Casimir bounds for Mn₁₁ as a polyhedron of 14 triangles and 2 quadrilaterals

Sites 1, 2, 3, 4, 7, 9, 10, 11 are Mn²⁺ (s = 5/2); sites 5, 6, 8 are Mn³⁺ (s = 2). H = Σ J Sᵢ·Sⱼ over 25 bonds (model values, cm⁻¹):
J = 20 on 5–6
J = 6 on 1–2, 1–4, 2–3, 2–4, 3–4, 7–10, 7–11, 9–10, 9–11, 10–11
J = 4 on 1–6, 1–8, 2–8, 3–5, 3–8, 4–5, 4–6, 5–9, 5–10, 6–7, 6–10, 7–8, 8–9, 8–11
Bound E₀, the lowest of its 2.1×10⁸ energies, by splitting H into solvable pieces.

Bounds are rounded outwards (lower ones down, upper ones up). Gaps, the slack and its shares come from the printed numbers.

If H is a sum of pieces, E₀ is at least the sum of their lowest eigenvalues. S(A) sums the spins on the sites A, so S(A)² = Σ s(s+1) + 2Σ Sᵢ·Sⱼ. Two such spins of sizes a and b, coupled to c (written a ⊗ b → c), have S(A)·S(B) = [c(c+1) − a(a+1) − b(b+1)]/2. Images are under the 4 symmetries generated by (1 3)(5 6)(7 9) and (1 7)(2 11)(3 9)(4 10).

Minimizing each bond, E₀ ≥ −10×6×(5/2)×(5/2 + 1) − 14×4×2×(5/2 + 1) − 20×2×(2 + 1) = −1037. That would need S₈·S(1,2,3,7,9,11) = −6×7 = −42, below its minimum −32.

A star is a site with some of its neighbours. A linear program shares the couplings among stars:
  S₈·S(1,2,3,7,9,11) ≥ −2×(15 + 1) = −32
  3 S₂·S(1,3,4,8) ≥ −3×(5/2)×(19/2 + 1) = −78.75; likewise S₁₁·S(7,8,9,10)
  3 S₁·S(2,4,8) ≥ −3×(5/2)×(7 + 1) = −60; likewise S₃·S(2,4,8), S₇·S(8,10,11) and S₉·S(8,10,11)
  3 S₄·S(1,2,3) ≥ −3×(5/2)×(15/2 + 1) = −63.75; likewise S₁₀·S(7,9,11)
  4 S₅·S(3,4,6) ≥ −4×2×(7 + 1) = −64; likewise S₅·S(6,9,10), S₆·S(1,4,5) and S₆·S(5,7,10)
  4 S₅·S₆ ≥ −4×2×(2 + 1) = −24
Pairs in several pieces get their full J: 2×3 = 6 on 1–2, 1–4, 2–4; 3 + 1 = 4 on 1–8, 2–8; 5×4 = 20 on 5–6 (and pairs equivalent by symmetry). So E₀ ≥ −32 − 2×78.75 − 4×60 − 2×63.75 − 4×64 − 24 = −837. No weights do better: ⟨Sᵢ·Sⱼ⟩ = −7.25 on 1–2; −7.5 on 1–4; −5 on 1–6, 4–5; −5.25 on 1–8; −6.25 on 2–4; −5.5 on 2–8; −6 on 5–6 (and images) obeys all such inequalities at this energy. But it makes S(1,2,4)² = 26.25 + 2×(−7.25 − 7.5 − 6.25) = −15.75, below its minimum 0.75.

Adding triangles:
  2 S₈·S(1,3,7,9) ≥ −2×2×(10 + 1) = −44
  1.5 S(1,2,4)² ≥ 1.5×(1/2)×(3/2) = 1.125; likewise S(2,3,4)², S(7,10,11)² and S(9,10,11)²
  S(1,2,8)² ≥ 0; likewise S(2,3,8)², S(7,8,11)² and S(8,9,11)²
  1.5 S(1,4,6)² ≥ 0; likewise S(3,4,5)², S(5,9,10)² and S(6,7,10)²
  S₂·S(1,3) ≥ −(5/2)×(5 + 1) = −15; likewise S₁₁·S(7,9)
  0.5 S(4,5,6)² ≥ 0.5×(1/2)×(3/2) = 0.375; likewise S(5,6,10)²
  S₅·S(3,6) ≥ −2×(9/2 + 1) = −11; likewise S₅·S(6,9), S₆·S(1,5) and S₆·S(5,7)
  14 S₅·S₆ ≥ −14×2×(2 + 1) = −84
Pairs in several pieces get their full J: 3 + 2 + 1 = 6 on 1–2; 2×3 = 6 on 1–4, 2–4; 3 + 1 = 4 on 1–6, 4–5; 2×2 = 4 on 1–8, 2–8; 14 + 6×1 = 20 on 5–6 (and pairs equivalent by symmetry). Subtract the squares' s(s+1) terms, 12×6 + 39×8.75 = 413.25. So E₀ ≥ −44 + 4×1.125 − 2×15 + 2×0.375 − 4×11 − 84 − 413.25 = −610. Bicliques such as S(1,3)·S(2,4,8) gain nothing.

S(A)², S(B)² and S(A)·S(B) commute, so mixed pieces are solvable too, bonded or not:
  (13/4) S₁·S(2,4,6,8) + (13/20) S(2,4,6,8)² is least at 5/2 ⊗ 6 → 7/2: (13/4)×(−35/2) + (13/20)×42 = −1183/40 [4 images]
  (6/5) S₂·S(1,3,4,8) + (13/40) S(1,3,4,8)² is least at 5/2 ⊗ 9/2 → 2: (6/5)×(−55/4) + (13/40)×(99/4) = −1353/160 [2 images]
  −(13/20) S(5,6)·S(1,2,8) + (21/20) S(5,6)² + (1/20) S(1,2,8)² is least at 2 ⊗ 7 → 9: −(13/20)×14 + (21/20)×6 + (1/20)×56 = 0 [4 images]
  (29/20) S(1,3)·S(2,4) − (13/40) S(1,3)² + (11/10) S(2,4)² is least at 5 ⊗ 3 → 2: (29/20)×(−18) − (13/40)×30 + (11/10)×12 = −453/20 [2 images]
  (13/20) S(4,10)·S(5,6) + 3 S(5,6)² is least at 5 ⊗ 0 → 5: (13/20)×0 + 3×0 = 0
  (7/5) S₅·S(3,4,6) + (13/40) S(3,4,6)² is least at 2 ⊗ 4 → 2: (7/5)×(−10) + (13/40)×20 = −15/2 [4 images]
  −(13/4) S₄·S₈ ≥ −(13/4)×(5/2)×2 = −65/4; likewise S₈·S₁₀
Pairs in several pieces get their full J: 13/4 + 29/20 + 6/5 + 1/10 = 6 on 1–2; 13/20 − 13/20 = 0 on 1–3, 1–5; 13/4 + 29/20 + 2×13/20 = 6 on 1–4; 13/4 + 7/5 − 13/20 = 4 on 1–6; 13/4 + 13/20 + 1/10 = 4 on 1–8; 11/5 + 2×13/10 + 6/5 = 6 on 2–4; 13/10 − 2×13/20 = 0 on 2–5; 2×13/10 + 6/5 + 2×1/10 = 4 on 2–8; 7/5 + 13/10 + 2×13/20 = 4 on 4–5; 2×13/10 + 13/20 − 13/4 = 0 on 4–8; 6 + 4×21/10 + 4×7/5 = 20 on 5–6; 2×13/10 − 4×13/20 = 0 on 5–8 (and pairs equivalent by symmetry). Subtract the squares' s(s+1) terms, (53/4)×(35/4) + (87/4)×6 = 3943/16. So E₀ ≥ −4×1183/40 − 2×1353/160 − 2×453/20 − 4×15/2 − 2×65/4 − 3943/16 = −9789/20.

Any state's mean energy bounds E₀ from above. A collinear state with 2, 4, 5, 8, 10, 11 down frustrates 1–6, 2–4, 2–8, 4–5, 5–10, 6–7, 8–11, 10–11 and gives −80 − 8×37.5 − 8×20 + 6×20 + 2×37.5 = −345. In a coupled state Sᵢ acts as gᵢS(A) (projection theorem), with g = 1 at first. Joining A to B adds the energy K times the product S(A)·S(B), where K = Σ J gᵢgⱼ over the bonds between them:
  Align S(1,3) to 5: g = 1/2.
  Align S(7,9) to 5: g = 1/2.
  S₅ with S₆, 2 ⊗ 2 → 0: product (0 − 6 − 6)/2 = −6, K = 20, energy −120.
  S(1,3) with S₂, 5 ⊗ 5/2 → 7/2: product (15.75 − 30 − 8.75)/2 = −11.5, K = 2×6×(1/2) = 6, energy −69; g scales by (30 − 11.5)/15.75 = 74/63 and −11/63.
  S(7,9) with S₁₁, 5 ⊗ 5/2 → 7/2: product (15.75 − 30 − 8.75)/2 = −11.5, K = 2×6×(1/2) = 6, energy −69; g scales by (30 − 11.5)/15.75 = 74/63 and −11/63.
  S(7,9,11) with S₁₀, 7/2 ⊗ 5/2 → 1: product (2 − 15.75 − 8.75)/2 = −11.25, K = 2×6×(37/63) + 6×(−11/63) = 6, energy −67.5; g scales by (15.75 − 11.25)/2 = 9/4 and −5/4.
  S(7,9,10,11) with S₈, 1 ⊗ 2 → 1: product (2 − 2 − 6)/2 = −3, K = 2×4×(37/28) + 4×(−11/28) = 9, energy −27; g scales by (2 − 3)/2 = −1/2 and 3/2.
  S₄ with S(7…11), 5/2 ⊗ 1 → 7/2: product (15.75 − 8.75 − 2)/2 = 2.5, K = 0, energy 0; g scales by (8.75 + 2.5)/15.75 = 5/7 and 2/7.
  S(1,2,3) with S(4,7…11), 7/2 ⊗ 7/2 → 0: product (0 − 15.75 − 15.75)/2 = −15.75, K = 2×6×(37/63)×(5/7) + 2×4×(3/7)×(37/63) + 6×(−11/63)×(5/7) + 4×(−11/63)×(3/7) = 6, energy −94.5.
So E₀ ≤ −120 − 2×69 − 67.5 − 27 − 94.5 = −447, with S = 0.

method | certified E₀ | relative gap to −458.18
25 bonds | ≥ −1037.00 | 126%
+ 227 stars | ≥ −837.00 | 83%
+ 14 triangles | ≥ −610.00 | 33%
+ 25 bicliques | ≥ −610.00 | 33%
19 pieces as above | ≥ −489.45 | 6.8%
best mixed pieces found on pairs, ≤ 6 connected sites, stars or bicliques (0.3 s) | ≥ −484.52 | 5.7%
SDP, ⟨O†O⟩ ≥ 0 for O linear in the spins (20 moments, <0.1 s) | ≥ −529.24 | 16%
SDP, O quadratic (456 moments, 0.5 s) | ≥ −463.13 | 1.1%
collinear | ≤ −345.00 | 25%
coupled | ≤ −447.00 | 2.4%
matrix-product state (80 multiplets kept, S = 0, 2 s) | ≤ −458.18 | 0

Uncertified ⟨Sᵢ·Sⱼ⟩, averaged over images, in the matrix-product state (coupled state in brackets): −5.69 (−5.75) on 1–2, −6.40 (−6.61) on 1–4, −0.68 (0.00) on 1–6, −4.40 (−3.96) on 1–8, 1.91 (1.96) on 2–4, 1.26 (1.18) on 2–8, −0.14 (0.00) on 4–5, −5.87 (−6.00) on 5–6. The last split's slack, −458.18 + 489.45 = 31.27, divides among its pieces by how far their means in that state (from unrounded correlations) exceed their minima:
piece | mean | minimum | share with images
3.25 S₁·S(2,4,6,8) + 0.65 S(2,4,6,8)² | −26.86 | −29.575 | 35%
1.4 S₅·S(3,4,6) + 0.325 S(3,4,6)² | −5.42 | −7.5 | 27%
1.2 S₂·S(1,3,4,8) + 0.325 S(1,3,4,8)² | −6.5 | −1353/160 | 13%
1.45 S(1,3)·S(2,4) − 0.325 S(1,3)² + 1.1 S(2,4)² | −21.2 | −22.65 | 9%
−0.65 S(5,6)·S(1,2,8) + 1.05 S(5,6)² + 0.05 S(1,2,8)² | 0.65 | 0 | 8%
−3.25 S₄·S₈ | −15.1 | −16.25 | 7%
0.65 S(4,10)·S(5,6) + 3 S(5,6)² | 0.40 | 0 | 1%